Temple's bound as a function of the coupling for a hindered plane rotor

(a) A plane rotor has H = −d²/dθ² + V with V = gP and P = −cos θ − 2 cos 3θ, on 2π-periodic functions and in units of its rotational constant. E₀ is its lowest energy. Enclose E₀ by explicit functions of a small g ≥ 0.
(b) As in (a), with P = −cos θ − 4 cos 3θ.

Bounds are rounded outwards (lower ones down, upper ones up). Percentage gaps come from the rounded numbers as printed.

(a) The ground state has no node, so work among states even in θ. Put c = cos θ ∈ [−1, 1].

At g = 0, φ = 1 has energy 0 and the next level is 1. As
  P + 3 = −8c³ + 5c + 3 = (1 − c)[8(c + 1/2)² + 1] ≥ 0
the next level stays at or above 1 − 3g. Averaging over the normalized measure, ⟨cⁿ⁺²⟩/⟨cⁿ⟩ = (n + 1)/(n + 2) and odd moments vanish, so ⟨c²⟩ = 1/2, ⟨c⁴⟩ = 3/8, ⟨c⁶⟩ = 5/16, ⟨c⁸⟩ = 35/128, ⟨c¹⁰⟩ = 63/256 and ⟨c¹²⟩ = 231/1024. Then
  ⟨P⟩ = ⟨−8c³ + 5c⟩ = 0
  ⟨P²⟩ = ⟨64c⁶ − 80c⁴ + 25c²⟩ = 20 − 30 + 25/2 = 5/2
so for g < 1/3, Temple's inequality puts E₀ between η = 0 and η − (5/2)g²/(1 − 3g).

The state ψ = (1 + gh)φ with h = 8c³/9 + c/3 has ⟨h⟩ = 0 and cancels the first order, leaving (H − η)ψ = g²Rφ with R = Ph = −64c⁶/9 + 16c⁴/9 + 5c²/3. Here
  ⟨h²⟩ = ⟨64c⁶/81 + 16c⁴/27 + c²/9⟩ = 20/81 + 2/9 + 1/18 = 85/162
  ⟨R⟩ = ⟨−64c⁶/9 + 16c⁴/9 + 5c²/3⟩ = −20/9 + 2/3 + 5/6 = −13/18
  ⟨hR⟩ = ⟨−512c⁹/81 − 64c⁷/81 + 56c⁵/27 + 5c³/9⟩ = 0
  ⟨R²⟩ = ⟨4096c¹²/81 − 2048c¹⁰/81 − 1664c⁸/81 + 160c⁶/27 + 25c⁴/9⟩ = 308/27 − 56/9 − 455/81 + 50/27 + 25/24 = 1595/648
So the squared norm is N = 1 + 85g²/162, and the form of H − η is q = −13g²/18. With Δ = 1 − 3g, Temple's inequality reads (Δq − g⁴⟨R²⟩)/(ΔN − q) ≤ E₀ − η ≤ q/N while ΔN > q, that is
  (−13g²/18 + 13g³/6 − 1595g⁴/648)/(1 − 3g + 101g²/81 − 85g³/54) ≤ E₀ − η ≤ (−13g²/18)/(1 + 85g²/162)
Both sides start with the second-order term −13g²/18.

At three couplings, the last bounds on E₀ and their gap as a share of the second-order term are
g | lower | upper | numerical (uncertified) | size of that term | gap
1/31 | −0.0007535 | −0.0007511 | −0.0007515 | 0.000752 | 0.32%
1/12 | −0.005121 | −0.004997 | −0.005015 | 0.00502 | 2.5%
1/6 | −0.02263 | −0.01977 | −0.02005 | 0.0201 | 14%

(b) At g = 0, φ = 1 has energy 0 and the next level is 1. As
  P + 5 = −16c³ + 11c + 5 = (1 − c)[16(c + 1/2)² + 1] ≥ 0
the next level stays at or above 1 − 5g. Averaging over the normalized measure, ⟨cⁿ⁺²⟩/⟨cⁿ⟩ = (n + 1)/(n + 2) and odd moments vanish, so ⟨c²⟩ = 1/2, ⟨c⁴⟩ = 3/8, ⟨c⁶⟩ = 5/16, ⟨c⁸⟩ = 35/128, ⟨c¹⁰⟩ = 63/256 and ⟨c¹²⟩ = 231/1024. Then
  ⟨P⟩ = ⟨−16c³ + 11c⟩ = 0
  ⟨P²⟩ = ⟨256c⁶ − 352c⁴ + 121c²⟩ = 80 − 132 + 121/2 = 17/2
so for g < 1/5, Temple's inequality puts E₀ between η = 0 and η − (17/2)g²/(1 − 5g).

The state ψ = (1 + gh)φ with h = 16c³/9 − c/3 has ⟨h⟩ = 0 and cancels the first order, leaving (H − η)ψ = g²Rφ with R = Ph = −256c⁶/9 + 224c⁴/9 − 11c²/3. Here
  ⟨h²⟩ = ⟨256c⁶/81 − 32c⁴/27 + c²/9⟩ = 80/81 − 4/9 + 1/18 = 97/162
  ⟨R⟩ = ⟨−256c⁶/9 + 224c⁴/9 − 11c²/3⟩ = −80/9 + 28/3 − 11/6 = −25/18
  ⟨hR⟩ = ⟨−4096c⁹/81 + 4352c⁷/81 − 400c⁵/27 + 11c³/9⟩ = 0
  ⟨R²⟩ = ⟨65536c¹²/81 − 114688c¹⁰/81 + 67072c⁸/81 − 4928c⁶/27 + 121c⁴/9⟩ = 4928/27 − 3136/9 + 18340/81 − 1540/27 + 121/24 = 5507/648
So the squared norm is N = 1 + 97g²/162, and the form of H − η is q = −25g²/18. With Δ = 1 − 5g, Temple's inequality reads (Δq − g⁴⟨R²⟩)/(ΔN − q) ≤ E₀ − η ≤ q/N while ΔN > q, that is
  (−25g²/18 + 125g³/18 − 5507g⁴/648)/(1 − 5g + 161g²/81 − 485g³/162) ≤ E₀ − η ≤ (−25g²/18)/(1 + 97g²/162)
Both sides start with the second-order term −25g²/18.

At three couplings, the last bounds on E₀ and their gap as a share of the second-order term are
g | lower | upper | numerical (uncertified) | size of that term | gap
1/51 | −0.0005350 | −0.0005338 | −0.0005340 | 0.000534 | 0.22%
1/20 | −0.003522 | −0.003467 | −0.003474 | 0.00347 | 1.6%
1/10 | −0.01508 | −0.01380 | −0.01391 | 0.0139 | 9.2%